A correlation in the attractive lattice gas on a two-dimensional net with coordination 3 and 4

The infinite net has sites A, B, C and D in each cell (x,y). The bonds are A–B, A–C, A–D(0,−1), A–D(1,−1), B–C(−1,0), B–D, C–D and their translates, where a bare letter means cell 0. Each site holds n = 0 or 1 particles. The Boltzmann weight has a factor (5/2)^(nᵢnⱼ) for each bond and (1/5)^nᵢ for each site. Bound ⟨nᵢnⱼ⟩ on sites A and D(1,−1), averaged over the lattice's symmetries, in any periodic Gibbs state.

Bounds are rounded outwards (lower ones down, upper ones up), and the gaps between them come from the printed numbers.

Averaging over lattice symmetries keeps a state Gibbs. In a Gibbs state any finite set of free sites has Boltzmann probabilities given its boundary (the Dobrushin–Lanford–Ruelle equations), but the boundary's distribution is unknown. So any quantity's average lies between its least and greatest conditional mean, and terms that average to zero by symmetry may be added to it first. The tables give these conditional means, with one boundary state for each distinct row of means, and in each ⟨X⟩ is the wanted average.

Let site 0 = A be free, with the boundary 1 = B, 2 = C, 3 = D(0,−1), 4 = D(1,−1). Take X = (n₀n₃ + n₀n₄)/2, Y = n₀ and V = (n₃ + n₄)/2. By symmetry ⟨Y⟩ = ⟨V⟩.
boundary | odds 0:1 | X | Y | V | X + (1/2)(Y − V) | X + (4/3)(Y − V)
0000 | 5:1 | 0 | 1/6 | 0 | 1/12 | 0.222
0001 | 2:1 | 1/6 | 1/3 | 1/2 | 1/12 | −0.056
0011 | 4:5 | 5/9 | 5/9 | 1 | 0.333 | −0.037
0100 | 2:1 | 0 | 1/3 | 0 | 0.167 | 0.444
0101 | 4:5 | 5/18 | 5/9 | 1/2 | 0.306 | 0.352
0111 | 8:25 | 25/33 | 25/33 | 1 | 0.636 | 0.434
1100 | 4:5 | 0 | 5/9 | 0 | 0.278 | 20/27
1101 | 8:25 | 25/66 | 25/33 | 1/2 | 0.508 | 0.722
1111 | 16:125 | 125/141 | 125/141 | 1 | 0.830 | 0.735
X + (1/2)(Y − V) is least at 0000 and 0001, so ⟨X⟩ ≥ 1/12. X + (4/3)(Y − V) is greatest at 1100, so ⟨X⟩ ≤ 20/27.

Let sites 0 = A and 1 = B be free, with the boundary 2 = C, 3 = D(0,−1), 4 = D(1,−1), 5 = C(−1,0), 6 = D. Take X = n₀n₃, Y = n₀, V = n₃ and W = n₄. By symmetry ⟨Y⟩ = ⟨V⟩ and ⟨Y⟩ = ⟨W⟩.
boundary | odds 00:01:10:11 | X | Y | V | W | X + (1/2)(Y − V) + (1/9)(Y − W) | X + (Y − V) + (1/3)(Y − W)
00000 | 10:2:2:1 | 0 | 1/5 | 0 | 0 | 0.122 | 0.267
00001 | 20:10:4:5 | 0 | 3/13 | 0 | 0 | 0.141 | 0.308
00011 | 40:50:8:25 | 0 | 11/41 | 0 | 0 | 0.164 | 0.358
00100 | 20:4:10:5 | 0 | 5/13 | 0 | 1 | 0.124 | 0.179
00101 | 8:4:4:5 | 0 | 3/7 | 0 | 1 | 0.151 | 0.238
00111 | 16:20:8:25 | 0 | 11/23 | 0 | 1 | 0.181 | 0.304
01000 | 20:4:10:5 | 5/13 | 5/13 | 1 | 0 | 14/117 | −0.103
01001 | 8:4:4:5 | 3/7 | 3/7 | 1 | 0 | 0.190 | 0
01011 | 16:20:8:25 | 11/23 | 11/23 | 1 | 0 | 0.271 | 0.116
01100 | 40:8:50:25 | 25/41 | 25/41 | 1 | 1 | 0.371 | 0.089
01101 | 16:8:20:25 | 15/23 | 15/23 | 1 | 1 | 0.440 | 0.188
01111 | 32:40:40:125 | 55/79 | 55/79 | 1 | 1 | 0.511 | 0.291
10000 | 20:4:10:5 | 0 | 5/13 | 0 | 0 | 0.235 | 0.513
10001 | 8:4:4:5 | 0 | 3/7 | 0 | 0 | 0.262 | 0.571
10011 | 16:20:8:25 | 0 | 11/23 | 0 | 0 | 0.292 | 0.638
10100 | 40:8:50:25 | 0 | 25/41 | 0 | 1 | 0.262 | 0.480
10101 | 16:8:20:25 | 0 | 15/23 | 0 | 1 | 0.287 | 0.536
10111 | 32:40:40:125 | 0 | 55/79 | 0 | 1 | 0.314 | 0.595
11000 | 40:8:50:25 | 25/41 | 25/41 | 1 | 0 | 0.482 | 0.423
11001 | 16:8:20:25 | 15/23 | 15/23 | 1 | 0 | 0.551 | 0.522
11011 | 32:40:40:125 | 55/79 | 55/79 | 1 | 0 | 0.622 | 0.624
11100 | 80:16:250:125 | 125/157 | 125/157 | 1 | 1 | 0.672 | 0.524
11101 | 32:16:100:125 | 75/91 | 75/91 | 1 | 1 | 0.717 | 0.590
11111 | 64:80:200:625 | 275/323 | 275/323 | 1 | 1 | 0.761 | 211/323
X + (1/2)(Y − V) + (1/9)(Y − W) is least at 01000, so ⟨X⟩ ≥ 14/117. X + (Y − V) + (1/3)(Y − W) is greatest at 11111, so ⟨X⟩ ≤ 211/323.

Let sites 0 = A, 1 = B and 2 = C be free, with the boundary 3 = D(0,−1), 4 = D(1,−1), 5 = C(−1,0), 6 = D, 7 = B(1,0). Take X = (n₀n₃ + n₀n₄)/2, Y = n₀, V = (n₃ + n₄)/2 and W = (n₃ + n₄ + n₆)/3. By symmetry ⟨Y⟩ = ⟨V⟩ and ⟨Y⟩ = ⟨W⟩.
boundary | X | Y | V | W | X + (3/4)(Y − V) + (5/11)(Y − W) | X + (16/15)(Y − V) + (6/11)(Y − W)
00000 | 0 | 5/21 | 0 | 0 | 0.287 | 0.384
00001 | 0 | 3/11 | 0 | 0 | 0.329 | 0.440
00010 | 0 | 9/29 | 0 | 1/3 | 0.222 | 0.318
00011 | 0 | 11/31 | 0 | 1/3 | 0.276 | 0.390
00101 | 0 | 9/29 | 0 | 0 | 0.374 | 798/1595
00111 | 0 | 121/301 | 0 | 1/3 | 0.333 | 0.466
01000 | 25/114 | 25/57 | 1/2 | 1/3 | 1109/5016 | 0.211
01001 | 15/62 | 15/31 | 1/2 | 1/3 | 0.298 | 0.307
01010 | 9/34 | 9/17 | 1/2 | 2/3 | 0.224 | 0.221
01011 | 11/38 | 11/19 | 1/2 | 2/3 | 0.309 | 0.326
01101 | 9/34 | 9/17 | 1/2 | 1/3 | 0.376 | 0.403
01111 | 121/386 | 121/193 | 1/2 | 2/3 | 0.391 | 0.427
11000 | 125/189 | 125/189 | 1 | 2/3 | 0.405 | 0.297
11001 | 75/107 | 75/107 | 1 | 2/3 | 0.492 | 0.401
11010 | 45/61 | 45/61 | 1 | 1 | 0.422 | 0.315
11011 | 55/71 | 55/71 | 1 | 1 | 0.503 | 0.411
11101 | 45/61 | 45/61 | 1 | 2/3 | 0.573 | 0.497
11111 | 605/749 | 605/749 | 1 | 1 | 0.576 | 0.498
X + (3/4)(Y − V) + (5/11)(Y − W) is least at 01000, so ⟨X⟩ ≥ 1109/5016. X + (16/15)(Y − V) + (6/11)(Y − W) is greatest at 00101, so ⟨X⟩ ≤ 798/1595.

Using every such identity gives a linear program for the boundary states' probabilities. Each row below adds one set of free sites, which replaces any that it contains. Gaps are relative to |⟨nᵢnⱼ⟩|, which is 0.361 at the last row's midpoint.
region added | unknowns | ⟨nᵢnⱼ⟩ ≥ | ⟨nᵢnⱼ⟩ ≤ | gap | time
each single site | 16 | 0.295 | 0.457 | 45% | 0.02 s
C(−1,0), B | 17 | 0.298 | 0.454 | 43% | 0.01 s
A, B | 39 | 0.319 | 0.421 | 28% | 0.02 s
D(0,−1), A | 75 | 0.339 | 0.393 | 15% | 0.04 s
A, B, C | 63 | 0.339 | 0.390 | 14% | 0.03 s
A, B, D | 103 | 0.342 | 0.387 | 12% | 0.07 s
A, B, C, D | 67 | 0.343 | 0.387 | 12% | 0.02 s
B(0,−1), C(0,−1), D(0,−1), B(1,−1), A | 152 | 0.348 | 0.375 | 7.5% | 0.06 s
A, B, C, A(1,0), B(1,0), C(1,0) | 224 | 0.354 | 0.368 | 3.9% | 0.2 s
D(1,−1), A, B, C, A(1,0), B(1,0), C(1,0) | 160 | 0.354 | 0.368 | 3.9% | 0.2 s

In row 9, the range is [0.096, 0.684] from one region and its own symmetries alone, [0.325, 0.391] with identities between single sites and [0.353, 0.369] with those between pairs. With the weight (5/2)^(nᵢnⱼ) changed to w^(nᵢnⱼ), row 9 gives [0.049, 0.050] at w = 4/3, [0.085, 0.087] at w = 5/3, [0.926, 0.929] at w = 4 and [0.989, 0.990] at w = 6.